Which rows of the Q and G conditions a lower bound can do without

Example 1: SiF at 3.55 Å (doublet), in 6-31G*

SiF, with its nuclei 3.55 Å apart along z. We keep 11 electrons in 26 localized ROHF/6-31G* orbitals of the doublet, and freeze 12 core electrons. Filled in Hartree–Fock: 1 = s(Si), 2 = s(F), 3 = px(F), 4 = py(F), 5 = pz(F). Half filled: 6 = px(Si). Empty: 7 = py(Si), 8 = pz(Si). Outer (empty, and beyond the valence shells): 9–17 = s, px, py, pz, dxy, dyz, dz², dxz, dx²−y² on Si; 18–26 = s, px, py, pz, dxy, dyz, dz², dxz, dx²−y² on F.

H is the Hamiltonian in these orbitals, defined by its integrals rounded to doubles, and E₀ is its lowest doublet energy, in this finite basis and not the continuum. Energies are in millihartree, measured from the Hartree–Fock energy, rounded to −388.08456 hartree. Hartree–Fock means the solution that our iterations reach, which need not be the lowest. Bounds are proved, rounding errors included, and other numbers are only computed. The bounds are rounded outwards, and the windows between them come from the printed numbers, as do percentages. A solve can stop short of its optimum, usually by under 0.1 millihartree, so two solves of the same program can differ slightly.

A lower bound L comes from a semidefinite program that writes H − L as a sum of squares, plus terms that vanish at this electron number and spin. The P, Q and G conditions supply the squares O†O in which O is a sum of terms a_p a_q (P), of terms a†_p a†_q (Q), or of terms a†_p a_q and a constant (G). The T2′ condition supplies (C + u)†(C + u) + (C + v)(C + v)†, whose three-body parts cancel. Here C is a sum of cubic terms a†_p a_q a_r, and u and v are sums of single annihilators. We take the state with S_z = S, and use the terms of T2′ that change S_z by ½. The dual program minimizes the energy over one- and two-electron density matrices that give the vanishing terms a zero mean and no allowed square a negative one. No real state need have these relaxed density matrices. A square's mean is a quadratic form in its coefficients, so each condition says that this form's matrix has no negative eigenvalue. To write it, we normal-order the terms with respect to Hartree–Fock, and count distinct products of spin-orbital operators as orthonormal.

An upper bound comes from a trial state, for which we try two or more choices of orbitals and starting point, suggested by a rough solve with T2′, and keep the most promising. Apart from the bound, we compute the state's second-order perturbation correction, from a random sample of its terms if there are too many to sum.

A selected-CI trial state of about 1 million determinants in localized orbitals gives E₀ ≤ −307.0, and second-order perturbation theory would lower its energy by 0.32. P, Q and G give E₀ ≥ −389.5, so the window between the bounds is 82.5 wide.

We also impose T2′ on the 936 index triples pqr with both annihilators occupied in the mean field, and keep it throughout this search. Then E₀ ≥ −372.5, a window of 65.5.

Each of P, Q and G splits into blocks by the spin of O, with a row for each of its orthonormal two-operator terms. The table describes an optimal certificate, apart from its T2′ squares. A block's weight is the sum of its squared coefficients, its rank counts the orthogonal squares that weigh over 1 millihartree, and its slack is the mean of its squares in the trial state. With T2′, the ranks can depend on how many squares our solver starts with, and need not be what the optimum requires.
block | rows | rank | weight | slack
same-spin P | 650 | 304 | 23000 | 4.6
opposite-spin P | 676 | 368 | 30000 | 8.1
same-spin Q | 650 | 9 | 390 | 1.7
opposite-spin Q | 676 | 15 | 1800 | 5.7
spin-conserving G | 1352 | 137 | 25000 | 29.6
spin-flip G | 1352 | 124 | 6700 | 6.5

We now remove rows from Q and G, to make the program smaller. We sort the orbitals into classes: c = 5, 8 (most correlated, with an occupation in the trial state more than 0.3 from Hartree–Fock's); f = 1–4 (other filled); h = 6 (half filled); e = 7, 9–26 (other empty). The rows c†e of G are the terms a†_p a_q with p in c and q in e, the rows c†e† of Q are the terms a†_p a†_q, and ∗ is any orbital. Each round tries several removals, solves each roughly to find its loss, and keeps the one that loses least per row. We then solve that one accurately, so its bound can differ a little from what the loss suggests. Before solving, we find the rows' weight in the present certificate, and their deletion cost: the mean that the squares would have at the relaxed density matrices, where they now vanish, if we just deleted those terms.

A round's candidates are all such sets of rows, each within one block, that hold over 3.5% of the rows left in Q and G, counting as one any that would remove the same pairs of orbitals from the same block. If we have more than eight to choose from, we try the four with the lowest value of (deletion cost + 0.01 × weight + 0.3)/rows^1.5, and four others at random. We leave out of the tables any whose solve doesn't converge. We stop after 11 rounds, or sooner if our losses reach half the window of P, Q and G, or if a round has fewer than four removals to compare.

Round 1, with 4030 rows of Q and G. We try 8 of the 26 candidates.
removal | rows | weight | deletion cost
(a) f†e† from same-spin Q | 152 | 2.2 | 0.16
(b) f†∗† from same-spin Q | 188 | 380 | 0.48
(c) e†e† from same-spin Q | 342 | 0.3 | 0.31
(d) e†∗† from same-spin Q | 608 | 3.5 | 0.62
(e) ∗†∗† from same-spin Q | 650 | 390 | 0.00
(f) e†e† from opposite-spin Q | 361 | 13 | 10.2
(g) e†e from spin-conserving G | 722 | 5700 | 78.3
(h) ∗†e from spin-flip G | 988 | 6000 | 10.4
Losses (here and below, from the unrounded bounds), smallest first: (a) 0.19, (c) 0.20, (d) 0.60, (b) 2.1, (e) 2.3, (h) 6.0, (f) 8.3, (g) 2130.
We remove (c), which leaves E₀ ≥ −372.6, a window of 65.6.

Round 2, with 3688 rows of Q and G. We try 8 of the 25 candidates.
removal | rows | weight | deletion cost
(a) f†e† from same-spin Q | 152 | 2.0 | 0.13
(b) e†∗† from same-spin Q | 266 | 3.0 | 0.30
(c) ∗†∗† from same-spin Q | 308 | 340 | 0.00
(d) f†∗† from opposite-spin Q | 192 | 1500 | 14.2
(e) ∗†f from spin-conserving G | 208 | 2000 | 143
(f) f†e from spin-flip G | 152 | 3500 | 8.7
(g) e†f from spin-flip G | 152 | 4.3 | 3.6
(h) e†∗ from spin-flip G | 988 | 1200 | 8.7
Losses, smallest first: (a) 0.22, (b) 0.38, (g) 2.0, (c) 2.2, (f) 4.2, (h) 4.8, (d) 23.1, (e) 922.
We remove (b), which leaves E₀ ≥ −373.0, a window of 66.0.

Round 3, with 3422 rows of Q and G. We try 8 of the 21 candidates.
removal | rows | weight | deletion cost
(a) f†∗† from opposite-spin Q | 192 | 1500 | 14.0
(b) e†e† from opposite-spin Q | 361 | 13 | 9.8
(c) e†∗† from opposite-spin Q | 627 | 53 | 12.6
(d) ∗†∗† from opposite-spin Q | 676 | 1700 | 0.00
(e) e†∗ from spin-conserving G | 988 | 5800 | 181
(f) ∗†∗ from spin-conserving G | 1352 | 25000 | 50.4
(g) e†e from spin-flip G | 722 | 1200 | 3.4
(h) e†∗ from spin-flip G | 988 | 1200 | 8.7
Losses, smallest first: (g) 2.7, (h) 4.8, (b) 8.2, (c) 11.2, (a) 22.9, (d) 26.6, (e) 2830, (f) 3220.
We remove (g), which leaves E₀ ≥ −375.7, a window of 68.7.

Round 4, with 2700 rows of Q and G. We try 8 of the 25 candidates.
removal | rows | weight | deletion cost
(a) c†∗† from opposite-spin Q | 100 | 620 | 4.8
(b) f†e† from opposite-spin Q | 152 | 50 | 1.6
(c) e†∗† from opposite-spin Q | 627 | 72 | 11.9
(d) ∗†∗† from opposite-spin Q | 676 | 1600 | 0.00
(e) c†∗ from spin-flip G | 104 | 570 | 2.4
(f) f†∗ from spin-flip G | 208 | 2700 | 6.3
(g) e†f from spin-flip G | 152 | 2.7 | 2.4
(h) e†∗ from spin-flip G | 266 | 10 | 4.4
Losses, smallest first: (g) 1.5, (h) 2.1, (b) 2.6, (e) 2.7, (f) 3.4, (c) 11.0, (a) 24.3, (d) 27.2.
We remove (h), which leaves E₀ ≥ −377.8, a window of 70.8.

Round 5, with 2434 rows of Q and G. We try 8 of the 21 candidates.
removal | rows | weight | deletion cost
(a) c†∗† from opposite-spin Q | 100 | 630 | 4.4
(b) f†e† from opposite-spin Q | 152 | 58 | 1.7
(c) e†e† from opposite-spin Q | 361 | 12 | 9.3
(d) e†∗† from opposite-spin Q | 627 | 81 | 12.2
(e) ∗†∗† from opposite-spin Q | 676 | 1700 | 0.00
(f) e†f from spin-conserving G | 152 | 82 | 72.8
(g) ∗†f from spin-conserving G | 208 | 2200 | 150
(h) ∗†e from spin-flip G | 266 | 880 | 0.76
Losses, smallest first: (h) 1.4, (b) 2.7, (c) 8.2, (d) 11.6, (a) 24.9, (e) 28.8, (f) 94.5, (g) 938.
We remove (h), which leaves E₀ ≥ −379.2, a window of 72.2.

Round 6, with 2168 rows of Q and G. We try 8 of the 20 candidates.
removal | rows | weight | deletion cost
(a) c†e† from opposite-spin Q | 76 | 12 | 2.4
(b) c†∗† from opposite-spin Q | 100 | 760 | 4.7
(c) f†e† from opposite-spin Q | 152 | 84 | 2.0
(d) e†e† from opposite-spin Q | 361 | 12 | 10.1
(e) e†∗† from opposite-spin Q | 627 | 110 | 13.4
(f) ∗†∗† from opposite-spin Q | 676 | 2000 | 0.00
(g) e†c from spin-conserving G | 76 | 64 | 34.7
(h) ∗†∗ from spin-flip G | 98 | 49 | 0.00
Losses, smallest first: (h) 0.12, (c) 3.3, (a) 3.7, (d) 9.0, (e) 12.9, (b) 28.5, (f) 35.9, (g) 67.8.
We remove (h), which leaves E₀ ≥ −379.3, a window of 72.3.

Round 7, with 2070 rows of Q and G. We try 8 of the 19 candidates.
removal | rows | weight | deletion cost
(a) f†e† from opposite-spin Q | 152 | 81 | 2.0
(b) e†e† from opposite-spin Q | 361 | 13 | 10.3
(c) e†∗† from opposite-spin Q | 627 | 110 | 13.7
(d) ∗†∗† from opposite-spin Q | 676 | 2100 | 0.00
(e) e†f from spin-conserving G | 152 | 83 | 73.9
(f) e†e from spin-conserving G | 722 | 6100 | 86.1
(g) e†∗ from spin-conserving G | 988 | 6300 | 191
(h) ∗†f from spin-conserving G | 208 | 2200 | 157
Losses, smallest first: (a) 3.4, (b) 9.7, (c) 13.7, (d) 40.8, (e) 95.7, (h) 1180, (f) 2340, (g) 3050.
We remove (c), which leaves E₀ ≥ −393.0, a window of 86.0.

Round 8, with 1443 rows of Q and G. We try 8 of the 14 candidates.
removal | rows | weight | deletion cost
(a) c†∗ from spin-conserving G | 104 | 5700 | 105
(b) f†e from spin-conserving G | 152 | 13000 | 72.8
(c) f†∗ from spin-conserving G | 208 | 17000 | 147
(d) e†e from spin-conserving G | 722 | 6600 | 85.5
(e) e†∗ from spin-conserving G | 988 | 6800 | 196
(f) ∗†f from spin-conserving G | 208 | 2400 | 164
(g) ∗†e from spin-conserving G | 988 | 27000 | 190
(h) ∗†∗ from spin-conserving G | 1352 | 31000 | 52.8
Losses, smallest first: (b) 398, (a) 1000, (f) 1420, (c) 2220, (d) 2910, (g) 3940, (e) 3970, (h) 4550.
We remove (b), which leaves E₀ ≥ −791.0, a window of 484.0.

In all, removing 68% of the rows of Q and G has taken the window from 65.5 to 484.0.

Example 2: Ne₂⁺ at 2.45 Å (doublet), in 6-31G*

The definitions and methods carry over from above, with every symbol now referring to this example.

Ne₂⁺, with its nuclei 2.45 Å apart along z. We keep 15 electrons in 26 localized ROHF/6-31G* orbitals of the doublet, and freeze 4 core electrons. Filled in Hartree–Fock: 1 = s(Ne1), 2 = px(Ne1), 3 = py(Ne1), 4 = σ(Ne1–Ne2), 5 = s(Ne2), 6 = px(Ne2), 7 = py(Ne2). Half filled: 8 = σ*(Ne1–Ne2). Outer (empty, and beyond the valence shells): 9–17 = s, px, py, pz, dxy, dyz, dz², dxz, dx²−y² on Ne1; 18–26 = s, px, py, pz, dxy, dyz, dz², dxz, dx²−y² on Ne2.

Energies are in millihartree, measured from the Hartree–Fock energy, rounded to −256.18518 hartree.

A selected-CI trial state of about 2 million determinants in localized orbitals gives E₀ ≤ −318.8, and second-order perturbation theory would lower its energy by 0.05. P, Q and G give E₀ ≥ −408.2, so the window between the bounds is 89.4 wide.

We also impose T2′ on the 3968 index triples pqr with at most one outer index, and keep it throughout this search. Then E₀ ≥ −374.4, a window of 55.6.

The table describes an optimal certificate, apart from its T2′ squares.
block | rows | rank | weight | slack
same-spin P | 650 | 260 | 26000 | 3.7
opposite-spin P | 676 | 281 | 27000 | 6.3
same-spin Q | 650 | 15 | 3500 | 5.7
opposite-spin Q | 676 | 32 | 10000 | 9.4
spin-conserving G | 1352 | 116 | 29000 | 13.6
spin-flip G | 1352 | 110 | 6900 | 1.7

We now remove rows from Q and G, to make the program smaller. We sort the orbitals into classes: d = 13–17, 22–26 (outer d or f); f = 1–7 (filled); h = 8 (half filled); o = 9–12, 18–21 (other outer). The rows d†o of G are the terms a†_p a_q with p in d and q in o, the rows d†o† of Q are the terms a†_p a†_q, and ∗ is any orbital.

Round 1, with 4030 rows of Q and G. We try 8 of the 30 candidates.
removal | rows | weight | deletion cost
(a) d†o† from same-spin Q | 160 | 0.0 | 0.01
(b) d†∗† from same-spin Q | 410 | 2.0 | 0.56
(c) o†∗† from same-spin Q | 344 | 2.9 | 0.94
(d) d†o† from opposite-spin Q | 160 | 0.0 | 0.04
(e) d†d from spin-conserving G | 200 | 2000 | 6.6
(f) d†∗ from spin-conserving G | 520 | 2200 | 38.0
(g) ∗†∗ from spin-conserving G | 1352 | 29000 | 1.2
(h) d†∗ from spin-flip G | 520 | 160 | 0.76
Losses (here and below, from the unrounded bounds), smallest first: (a) 0.00, (d) 0.00, (h) 0.34, (b) 0.55, (c) 1.0, (e) 106, (f) 120, (g) 640.
We remove (a), which leaves E₀ ≥ −374.3, a window of 55.5.

Round 2, with 3870 rows of Q and G. We try 8 of the 35 candidates.
removal | rows | weight | deletion cost
(a) d†f† from same-spin Q | 140 | 1.4 | 0.09
(b) d†∗† from same-spin Q | 250 | 2.0 | 0.55
(c) f†∗† from same-spin Q | 308 | 3500 | 1.1
(d) d†f† from opposite-spin Q | 140 | 36 | 1.3
(e) d†o† from opposite-spin Q | 160 | 0.0 | 0.04
(f) d†∗† from opposite-spin Q | 420 | 45 | 7.5
(g) ∗†∗† from opposite-spin Q | 676 | 10000 | 0.00
(h) d†∗ from spin-flip G | 520 | 160 | 0.75
Losses, smallest first: (e) 0.05, (a) 0.11, (h) 0.39, (b) 0.59, (d) 1.4, (f) 7.1, (c) 22.3, (g) 27.9.
We remove (e), which leaves E₀ ≥ −374.4, a window of 55.6.

Round 3, with 3710 rows of Q and G. We try 8 of the 34 candidates.
removal | rows | weight | deletion cost
(a) d†f† from same-spin Q | 140 | 1.4 | 0.09
(b) d†∗† from same-spin Q | 250 | 2.0 | 0.55
(c) f†∗† from opposite-spin Q | 315 | 9800 | 22.7
(d) o†d from spin-conserving G | 160 | 580 | 0.78
(e) d†o from spin-flip G | 160 | 32 | 0.21
(f) d†∗ from spin-flip G | 520 | 160 | 0.75
(g) o†d from spin-flip G | 160 | 140 | 0.22
(h) ∗†d from spin-flip G | 520 | 4600 | 1.4
Losses, smallest first: (a) 0.10, (e) 0.18, (g) 0.23, (f) 0.39, (h) 0.57, (b) 0.59, (d) 2.0, (c) 27.9.
We remove (a), which leaves E₀ ≥ −374.5, a window of 55.7.

Round 4, with 3570 rows of Q and G. We try 8 of the 34 candidates.
removal | rows | weight | deletion cost
(a) o†∗† from same-spin Q | 184 | 2.8 | 0.93
(b) d†∗† from opposite-spin Q | 260 | 44 | 7.5
(c) f†∗† from opposite-spin Q | 315 | 9700 | 22.7
(d) d†f from spin-flip G | 140 | 0.4 | 0.39
(e) d†o from spin-flip G | 160 | 32 | 0.21
(f) d†∗ from spin-flip G | 520 | 160 | 0.75
(g) o†o from spin-flip G | 128 | 45 | 0.21
(h) ∗†f from spin-flip G | 364 | 21 | 2.8
Losses, smallest first: (e) 0.17, (g) 0.18, (d) 0.25, (f) 0.39, (h) 0.43, (a) 1.1, (b) 7.0, (c) 27.9.
We remove (f), which leaves E₀ ≥ −374.9, a window of 56.1.

Round 5, with 3050 rows of Q and G. We try 8 of the 37 candidates.
removal | rows | weight | deletion cost
(a) f†o† from opposite-spin Q | 112 | 38 | 1.8
(b) d†o from spin-conserving G | 160 | 190 | 1.3
(c) f†∗ from spin-conserving G | 364 | 22000 | 176
(d) o†o from spin-conserving G | 128 | 2900 | 30.5
(e) o†d from spin-flip G | 160 | 25 | 0.04
(f) o†o from spin-flip G | 128 | 9.1 | 0.04
(g) o†∗ from spin-flip G | 416 | 36 | 1.1
(h) ∗†f from spin-flip G | 224 | 6.4 | 1.1
Losses, smallest first: (e) 0.06, (f) 0.06, (g) 0.11, (h) 0.12, (a) 2.6, (b) 4.8, (d) 284, (c) 311.
We remove (g), which leaves E₀ ≥ −375.0, a window of 56.2.

Round 6, with 2634 rows of Q and G. We try 8 of the 36 candidates.
removal | rows | weight | deletion cost
(a) f†o† from same-spin Q | 112 | 1.8 | 0.23
(b) o†∗† from same-spin Q | 184 | 2.6 | 0.93
(c) ∗†∗† from same-spin Q | 350 | 3500 | 0.00
(d) f†d from spin-flip G | 140 | 980 | 0.17
(e) f†f from spin-flip G | 98 | 1.1 | 0.04
(f) ∗†f from spin-flip G | 112 | 1.3 | 0.08
(g) ∗†o from spin-flip G | 128 | 850 | 0.11
(h) ∗†∗ from spin-flip G | 416 | 2000 | 0.00
Losses, smallest first: (e) 0.05, (f) 0.06, (d) 0.14, (g) 0.23, (a) 0.32, (h) 0.42, (b) 1.1, (c) 22.1.
We remove (e), which leaves E₀ ≥ −375.0, a window of 56.2.

Round 7, with 2536 rows of Q and G. We try 8 of the 35 candidates.
removal | rows | weight | deletion cost
(a) d†d† from same-spin Q | 90 | 0.4 | 0.41
(b) d†∗† from same-spin Q | 110 | 0.5 | 0.45
(c) f†o† from same-spin Q | 112 | 1.8 | 0.23
(d) o†∗† from same-spin Q | 184 | 2.6 | 0.93
(e) o†∗† from opposite-spin Q | 192 | 61 | 18.8
(f) ∗†∗† from opposite-spin Q | 516 | 10000 | 0.00
(g) f†d from spin-flip G | 140 | 1000 | 0.17
(h) ∗†o from spin-flip G | 128 | 780 | 0.07
Losses, smallest first: (g) 0.14, (h) 0.20, (c) 0.31, (a) 0.44, (b) 0.48, (d) 1.1, (e) 15.8, (f) 28.6.
We remove (g), which leaves E₀ ≥ −375.2, a window of 56.4.

Round 8, with 2396 rows of Q and G. We try 8 of the 33 candidates.
removal | rows | weight | deletion cost
(a) d†d† from same-spin Q | 90 | 0.4 | 0.40
(b) d†∗† from same-spin Q | 110 | 0.5 | 0.43
(c) f†o† from same-spin Q | 112 | 1.7 | 0.22
(d) f†∗† from same-spin Q | 168 | 3500 | 1.1
(e) o†∗† from same-spin Q | 184 | 2.5 | 0.92
(f) f†o† from opposite-spin Q | 112 | 37 | 1.8
(g) o†∗† from opposite-spin Q | 192 | 60 | 18.7
(h) ∗†o from spin-conserving G | 416 | 12000 | 177
Losses, smallest first: (c) 0.30, (a) 0.42, (b) 0.46, (e) 1.0, (f) 2.6, (g) 15.8, (d) 21.9, (h) 724.
We remove (c), which leaves E₀ ≥ −375.5, a window of 56.7.

Round 9, with 2284 rows of Q and G. We try 8 of the 30 candidates.
removal | rows | weight | deletion cost
(a) d†d† from same-spin Q | 90 | 0.4 | 0.39
(b) d†∗† from same-spin Q | 110 | 0.5 | 0.43
(c) d†d† from opposite-spin Q | 100 | 5.6 | 5.6
(d) d†f† from opposite-spin Q | 140 | 34 | 1.4
(e) f†∗† from opposite-spin Q | 315 | 9900 | 22.7
(f) d†o from spin-conserving G | 160 | 190 | 1.3
(g) f†∗ from spin-conserving G | 364 | 23000 | 176
(h) ∗†∗ from spin-flip G | 178 | 800 | 0.00
Losses, smallest first: (h) 0.19, (a) 0.42, (b) 0.45, (d) 1.5, (f) 4.8, (c) 5.8, (e) 29.9, (g) 555.
We remove (h), which leaves E₀ ≥ −375.6, a window of 56.8.

Round 10, with 2106 rows of Q and G. We try 8 of the 26 candidates.
removal | rows | weight | deletion cost
(a) d†d† from same-spin Q | 90 | 0.4 | 0.39
(b) d†∗† from same-spin Q | 110 | 0.5 | 0.42
(c) d†f† from opposite-spin Q | 140 | 33 | 1.4
(d) ∗†∗† from opposite-spin Q | 516 | 10000 | 0.00
(e) d†d from spin-conserving G | 200 | 1900 | 6.6
(f) d†o from spin-conserving G | 160 | 190 | 1.3
(g) f†∗ from spin-conserving G | 364 | 23000 | 178
(h) ∗†∗ from spin-conserving G | 1352 | 32000 | 1.2
Losses, smallest first: (a) 0.41, (b) 0.44, (c) 1.5, (f) 4.7, (d) 30.3, (e) 109, (g) 792, (h) 1850.
We remove (b), which leaves E₀ ≥ −376.1, a window of 57.3.

Round 11, with 1996 rows of Q and G. We try 8 of the 25 candidates.
removal | rows | weight | deletion cost
(a) o†∗† from same-spin Q | 72 | 0.7 | 0.62
(b) d†f† from opposite-spin Q | 140 | 33 | 1.5
(c) d†∗† from opposite-spin Q | 260 | 41 | 7.5
(d) ∗†∗† from opposite-spin Q | 516 | 10000 | 0.00
(e) d†d from spin-conserving G | 200 | 1900 | 6.7
(f) d†o from spin-conserving G | 160 | 190 | 1.3
(g) f†o from spin-conserving G | 112 | 8400 | 104
(h) o†o from spin-conserving G | 128 | 3000 | 31.3
Losses, smallest first: (a) 0.68, (b) 1.5, (f) 4.7, (c) 7.0, (d) 30.1, (g) 95.2, (e) 109, (h) 494.
We remove (a), which leaves E₀ ≥ −376.8, a window of 58.0.

In all, removing 52% of the rows of Q and G has taken the window from 55.6 to 58.0.